Making a bootstrap see the offset charge of a loop of three Josephson junctions

Superconducting islands 1 and 2 and the ground, 0, are joined by the junctions 1–0, 1–2 and 2–0. A junction of the default area, 1, has capacitance C and Josephson energy 0.25, in units of e²/2C. A further capacitance 2C joins each of 1–0 and 2–0. H = 4(n − g)ᵀc⁻¹(n − g) + V, where c is the capacitance matrix in units of C, nⱼ = −i ∂/∂φⱼ counts Cooper pairs, with no cut-off, the offset charges are g = (0.3, 0), and
  V = −0.25 cos φ₁ − 0.25 cos φ₂ − 0.25 cos(φ₁ − φ₂).
Bound the ground energy E₀.

Bounds, including those on the charging energy, ε and the shift, are rounded outwards (lower ones down, upper ones up). Gaps and percentages come from the printed numbers.

Here c = [4, −1; −1, 4], so the charging energy at g = 0 is (16n₁² + 8n₁n₂ + 16n₂²)/15. With the offsets it is (400n₁² + 200n₁n₂ + 400n₂² − 240n₁ − 60n₂ + 36)/375. With uⱼ = exp(iφⱼ), n − g has the same commutators as n, so squares alone can't prove more than the ground energy at g = 0. But charges are integers, which makes each of these products P nonnegative:
  n₁(n₁ − 1), n₂(n₂ − 1), (n₁ + n₂)(n₁ + n₂ − 1), (n₁ − n₂)(n₁ − n₂ − 1)

Subtracting
  0.3n₁(n₁ − 1)
leaves the charging energy (575n₁² + 400n₁n₂ + 800n₂² − 255n₁ − 120n₂ + 72)/750, which is at least 0.0578 for all real n. Its offset can only raise the energy, so E₀ ≥ 0.0578 + min ε, where ε is the local energy of any exp F under (23n₁² + 16n₁n₂ + 32n₂²)/30 + V. Take
  F = 0.28 cos φ₁ + 0.21 cos φ₂ + 0.16 cos(φ₁ − φ₂)
  ∂₁F = −0.28 sin φ₁ − 0.16 sin(φ₁ − φ₂)
  ∂₂F = −0.21 sin φ₂ + 0.16 sin(φ₁ − φ₂)
  ε = (−2633 − 2333 cos φ₁ − 1815 cos φ₂ + 1127 cos 2φ₁ + 588 cos(φ₁ + φ₂) − 2163 cos(φ₁ − φ₂) + 882 cos 2φ₂ + 840 cos(2φ₁ − φ₂) + 1008 cos(φ₁ − 2φ₂) + 624 cos(2φ₁ − 2φ₂))/37500
A sum of squares proves ε ≥ −0.19, so E₀ ≥ −0.1322. On the charge states (0, −1), (0, 0), (0, 1), (1, −1), (1, 0),
  H = [496/375, −0.125, 0, −0.125, 0; −0.125, 0.096, −0.125, −0.125, −0.125; 0, −0.125, 376/375, 0, −0.125; −0.125, −0.125, 0, 1.216, −0.125; 0, −0.125, −0.125, −0.125, 196/375],
and the vector (0.11, 1, 0.16, 0.15, 0.32) gives E₀ ≤ 0.004.

Level L imposes ⟨O†O⟩ ≥ 0 on products of up to L of V's exponentials, or up to L − 1 and one charge, and ⟨O†PO⟩ ≥ 0 on products of up to L − 1. The duals are checked exactly. The gap is the distance to the best upper bound, relative to the shift E₀(g) − E₀(0) ≈ 0.0728.

L | free moments | lower bound without P | with P | gap | seconds
1 | 20 | −0.166 | −0.128 | 1.5 | 0.04
2 | 98 | −0.09348 | −0.02251 | 0.052 | 0.5
3 | 248 | −0.091495 | −0.018750 | 5.8×10⁻⁴ | 10

A trial state with all |nⱼ| ≤ 15 gives E₀ ≤ −0.018708. At g = 0, the last bound without P and a similar trial state put E₀(0) in [−0.091495, −0.091465], so the shift lies in [0.072715, 0.072787]. At level 2 the heaviest term with P is about 0.44 O†PO, with P = n₁(n₁ − 1) and O ≈ 1 − 0.1u₁ − 0.1u₂ + 0.1u₂⁻¹ − 0.1u₁⁻¹, rounded to tenths and without any smaller terms.

kept at level 2 (selected cases) | lower bound | part of the full gain
no P | −0.09348 | 0%
only ⟨P⟩ ≥ 0 | −0.05052 | 60.5%
only single islands' P | −0.02337 | 98.8%
only P = n₁(n₁ − 1) | −0.02583 | 95.3%
only P = n₂(n₂ − 1) | −0.09348 | 0%
only P = (n₁ + n₂)(n₁ + n₂ − 1) | −0.04850 | 63.4%
everything | −0.02251 | 100%

The last optimum without P has ⟨n⟩ = g, and its least ⟨P⟩ is ⟨n₁(n₁ − 1)⟩ = −0.16, which no integer charge allows.

As the first offset varies:

g₁ | E₀, from level 2 and a trial state
0 | [−0.0935, −0.0914]
0.1 | [−0.0855, −0.0827]
0.2 | [−0.0609, −0.0574]
0.4 | [0.0203, 0.0238]